Quantum free energy of a quartic oscillator at T = 1

With ħ and Boltzmann's constant 1, H = p²/2 + V on the whole line, and V = x⁴ + x². Bound F = −T ln Z, where Z = tr e^(−H/T).

Bounds are rounded outwards (lower ones down, upper ones up), and the gaps between them come from the printed numbers, unless stated otherwise.

Take a Gaussian state centred at 0 with variances 2/7 in x and 7/5 in p. By Wick, ⟨x⁴⟩ = 12/49 and ⟨x²⟩ = 2/7, so ⟨H⟩ = 7/10 + 12/49 + 2/7 = 603/490. The variances' product is (n + ½)² = 2/5, and that Bose occupation n gives the entropy S = (n + 1)ln(n + 1) − n ln n ≈ 0.40862. Any state has ⟨H⟩ − TS ≥ F (Gibbs–Bogoliubov), so F ≤ 0.8220.

Oscillator states |n⟩ of frequency 7/3 have ⟨H⟩ = (27/98)n² + (275/147)n + 275/294, whose lowest values are 0.935, 3.082, 5.779, 9.027, 12.827. By Peierls's inequality their Boltzmann factors sum to at most Z, so all those with n ≤ 39 together give F ≤ 0.8175.

From below, V = (5/3)x² − 1/9 + P with P = (x² − 1/3)² ≥ 0. Dropping P lowers every level, and leaves a harmonic well with floor −1/9 and ω² = 10/3. The floor plus T ln(2 sinh(ω/2T)), about −0.111111 + 0.737209, gives F ≥ 0.6260.

Golden–Thompson, tr e^(A+B) ≤ tr e^A e^B, puts F above its classical value: Z ≤ √(T/2π) ∫e^(−V/T). The first factor is 0.39894, and interval arithmetic puts the integral at most 1.3685, so F ≥ 0.6052. Keeping ω²x²/2 with the kinetic energy, for ω = 2, Mehler's kernel gives Z ≤ √(ω/(2π sinh(ω/T))) ∫exp((κx² − V)/T) with κ = ω²/2 − Tω tanh(ω/2T) ≈ 0.4768. The first factor is 0.29625, and with κ unrounded the integral is at most 1.54484, so F ≥ 0.7816.

Jensen's inequality for paths about their centroid (Feynman–Hibbs) smears V with variance 1/(12T) = 1/12 into x⁴ + (3/2)x² + 5/48. The same formula then bounds Z from below, with an integral of at least 1.1068, so F ≤ 0.8175. Binding paths to their centroid with frequency ω = 5/2 (Feynman–Kleinert) cuts the variance to v = (T/ω²)(u coth u − 1) ≈ 0.07577, where u = ω/2T, and adds T ln(sinh u/u) − ω²v/2 ≈ 0.0113. The potential is then about x⁴ + 1.455x² + 0.1043. Unrounded, it gives an integral of at least 1.1168, so F ≤ 0.8085.

Another split, picked for its gap in a larger basis, is V = 5x² − 4 + P with P = (x² − 2)². Now keep P, and let Π project on the harmonic well's lowest states. The levels of ΠHΠ bound F from above. Replacing P by the smaller PΠ(ΠPΠ)⁻¹ΠP (Bazley–Fox) bounds it from below, and changes only finitely many harmonic levels, so the rest sum exactly. Gaps are relative to the estimated mean energy above V's minimum, Δ ≈ 1.19.
states | F ≥ | F ≤ | gap/Δ | time
2 | 0.730 | 0.919 | 16% | <0.01 s
4 | 0.8053 | 0.8076 | 0.19% | <0.01 s
6 | 0.80563 | 0.80612 | 0.041% | <0.01 s
8 | 0.805692 | 0.805709 | 0.0014% | <0.01 s
12 | 0.8056942 | 0.8056944 | 1.7×10⁻⁵% | <0.01 s
With 8 states the first levels lie in [0.9262, 0.9263], [3.0579, 3.0580], [5.639, 5.641], [8.5266, 8.5276], [11.64, 11.74]. With the first split, 12 states would leave an unrounded gap of 0.0018% of Δ.

These are the bounds on F over a range of temperatures, with each simple method's parameters chosen anew.
T | harmonic: F ≥ | classical: F ≥ | Mehler: F ≥ | 12 states | Gaussian: F ≤ | Peierls: F ≤ | Hibbs: F ≤ | Kleinert: F ≤
4 | −2.861 | −2.249 | −2.176 | [−2.159, −2.157] | −2.049 | −2.083 | −2.157 | −2.157
2 | −0.168 | 0.026 | 0.140 | [0.159, 0.160] | 0.205 | 0.186 | 0.163 | 0.161
1 | 0.626 | 0.605 | 0.781 | [0.805, 0.806] | 0.822 | 0.818 | 0.818 | 0.809
1/2 | 0.788 | 0.607 | 0.893 | [0.919, 0.920] | 0.927 | 0.927 | 0.978 | 0.924
1/4 | 0.803 | 0.461 | 0.889 | [0.926, 0.927] | 0.933 | 0.933 | 1.242 | 0.932